The 4pπ level of He⁺ beside an antiproton at R = 8 bohr

An electron in ℝ³ has H = −½Δ − 2/r_A + 1/r_B in atomic units, with A and B fixed 8 apart. In ξ = (r_A+r_B)/8 and η = (r_B−r_A)/8, 4pπ has axial angular momentum m = 1, 2 nodes in ξ and no node in η. We enclose the 4pπ eigenvalue E.

Bounds are rounded outwards (lower ones down, upper ones up). Gaps and percentages come from the printed numbers, unless stated otherwise.

At R = 0 the level is the 4p state of charge 1, at −1/32. At large R, 4pπ becomes A's n = 4 parabolic state with n₁ = 2, n₂ = 0, at −1/8.

With E = −(1/32)p², 2r_Ar_B(H−E) splits into
X = −∂(ξ²−1)∂ + 1/(ξ²−1) + p²(ξ²−1) − 8ξ on ξ > 1 and Y = −∂(1−η²)∂ + 1/(1−η²) + p²(1−η²) − 24η on |η| < 1.
Let α be X's third eigenvalue, and β Y's lowest. Both grow with p, and they cancel at the p of 4pπ. So any p and λ with α ≥ λ ≥ −β prove E ≥ −(1/32)p², and the reverse inequalities prove the reverse.

For a lower bound take p = 1.42 and λ = 9.75, and put ν = 8/2p = 200/71 and x = 2.84(ξ−1). Expand in Laguerre functions, f = √x e^(−x/2) Σ cₖLₖ⁽¹⁾(x), whose squared norms go as the binomials C(k+1,1). X is the diagonal 5.68(k+1) − ν(ν−1) − 8, plus D†D with D = x d/dx + x/2 − 129/71, minus 1.42/(x+5.68). D†D is a sum of squares that link neighbouring k. The last term is −1/4 plus more squares, since f²x/(x+5.68) is the minimum of (f−d)² + xd²/5.68 over a second series d with coefficients dₖ. Dropping the squares that reach k ≥ 4 can only lower X − 9.75. It leaves a diagonal tail ≥ 5.28 and this form, exact in the proof and rounded here:
−17.44c₀² − 23.52c₁² − 18.23c₂² − 1.592c₃² + (1.317c₀ + 2c₁)² + 2(0.3169c₁ + 3c₂)² + 3(−0.6831c₂ + 4c₃)² + 0.25(c₀ − d₀)² + 0.5(c₁ − d₁)² + 0.75(c₂ − d₂)² + (c₃ − d₃)² + 0.08803(d₀ − d₁)² + 0.2641(d₁ − d₂)² + 0.5282(d₂ − d₃)².
Gaussian elimination, here and below on the exact form, gives the pivots 0.338 (d₀), −15.6 (c₀), 0.829 (d₁), −18.7 (c₁), 1.46 (d₂), 1.71 (c₂), 1.29 (d₃), 3.83 (c₃). Each negative one counts an eigenvalue under λ, and with 2 negative pivots, α ≥ 9.75.

On series Σ (2l+1)uₗPₗ⁽¹⁾(η) of associated Legendre functions, Y + 9.75 has the form Σ C(l+1,2)[(2l+1)(l²+l−14.25)uₗ² + 24(l+2)(uₗ−uₗ₊₁)² + 2.0164(l+2)(l+3)(uₗ−uₗ₊₂)²/(2l+3)]. Dropping the squares that reach l ≥ 7 leaves a tail ≥ 41.75 and this symmetric 6×6 band matrix:
l | diagonal | to l+1 | to l+2 | pivot
1 | 40.09 | −72 | −4.839 | 40.1
2 | 253.5 | −288 | −17.28 | 124
3 | 958.7 | −720 | −40.33 | 249
4 | 2772 | −1440 | −76.99 | 446
5 | 6599 | −2520 | – | 1118
6 | 10173 | – | – | 3196
With no negative pivot, β ≥ −9.75 and E ≥ −(1/32)(1.42)² ≥ −0.06302.

For an upper bound keep every square, but set the coefficients with k ≥ 4 or l ≥ 7 to zero, which can only raise α and β. At p = 1.41, λ = 9.7 and ν = 400/141, X − 9.7 gives
−17.52c₀² − 23.76c₁² − 18.72c₂² − 2.404c₃² + (1.337c₀ + 2c₁)² + 2(0.3369c₁ + 3c₂)² + 3(−0.6631c₂ + 4c₃)² + 4(−1.663c₃)² + 0.25(c₀ − d₀)² + 0.5(c₁ − d₁)² + 0.75(c₂ − d₂)² + (c₃ − d₃)² + 0.08865(d₀ − d₁)² + 0.2660(d₁ − d₂)² + 0.5319(d₂ − d₃)² + 0.8865d₃²,
with pivots 0.339 (d₀), −15.7 (c₀), 0.832 (d₁), −18.9 (c₁), 1.46 (d₂), 1.16 (c₂), 2.16 (d₃), −0.851 (c₃), so α < 9.7. Y + 9.7 gives Σ C(l+1,2)[(2l+1)(l²+l−14.3)uₗ² + 24(l+2)(uₗ−uₗ₊₁)² + 1.9881(l+2)(l+3)(uₗ−uₗ₊₂)²/(2l+3)], which is about −1143 at (u₁, u₂, u₃, u₄, u₅, u₆) = (100, 54, 22, 7, 2, 0). So β < −9.7 and E < −0.06212.

Keeping N Laguerre and L Legendre terms, and tuning p, gives these bounds on E. The spreads are the distances between the two bounds on α, and on β, at the true p.
N | L | α spread | β spread | lower | upper | gap/(−E) | time
0 | 0 | – | – | −0.210 | none | – | 6 ms
4 | 2 | 0.1 | 13 | −0.115 | −0.047 | 109% | 8 ms
4 | 4 | 0.1 | 2 | −0.0688 | −0.0616 | 12% | 8 ms
4 | 6 | 0.1 | 0.01 | −0.06279 | −0.06229 | 0.80% | 8 ms
5 | 6 | 0.02 | 0.01 | −0.06265 | −0.06251 | 0.22% | 8 ms
6 | 8 | 0.004 | 2×10⁻⁵ | −0.062574 | −0.062555 | 0.030% | 8 ms
8 | 8 | 0.0002 | 2×10⁻⁵ | −0.06256520 | −0.06256425 | 0.0015% | 9 ms
10 | 8 | 1×10⁻⁵ | 2×10⁻⁵ | −0.06256477 | −0.06256462 | 0.00024% | 10 ms
13 | 10 | 3×10⁻⁷ | 1×10⁻⁸ | −0.0625646545 | −0.0625646532 | 2.1×10⁻⁶% | 10 ms
The first row, with no squares, solves 12p + 4/p − 16/p² = 30.25. With long cuts but one whole group of squares omitted, the bound is −0.115 without 24(1−η) (84% too low), −0.0920 without D†D (47% too low), −0.0665 without p²(1−η²) (6.3% too low) and −0.06292 without the differences of the dₖ (0.57% too low).

Uncertified, the eigenfunctions of X and Y for 4pπ have ⟨ξ⟩ = 2.527, ⟨ξ²⟩ = 8.330, ⟨η⟩ = 0.725 and ⟨η²⟩ = 0.560. So ⟨1/r_A⟩ = (1/4)(2.527 + 0.725)/(8.330 − 0.560) = 0.105, ⟨1/r_B⟩ = (1/4)(2.527 − 0.725)/(8.330 − 0.560) = 0.0580. Their unrounded values give ⟨−½Δ⟩ = 0.0888 and, by the virial theorem, dE/dR = −0.0033.

Stretching the pair in 4pπ, cuts that reach a gap of 0.01% before rounding give:
R | p | N | L | E
4 | 0.61 | 8 | 6 | [−0.047206, −0.047201]
8 | 1.4 | 7 | 7 | [−0.062569, −0.062562]
12 | 2.3 | 7 | 8 | [−0.073752, −0.073747]
20 | 4.2 | 6 | 10 | [−0.087930, −0.087926]
30 | 6.6 | 5 | 12 | [−0.097727, −0.097719]
60 | 14 | 5 | 15 | [−0.10994, −0.10992]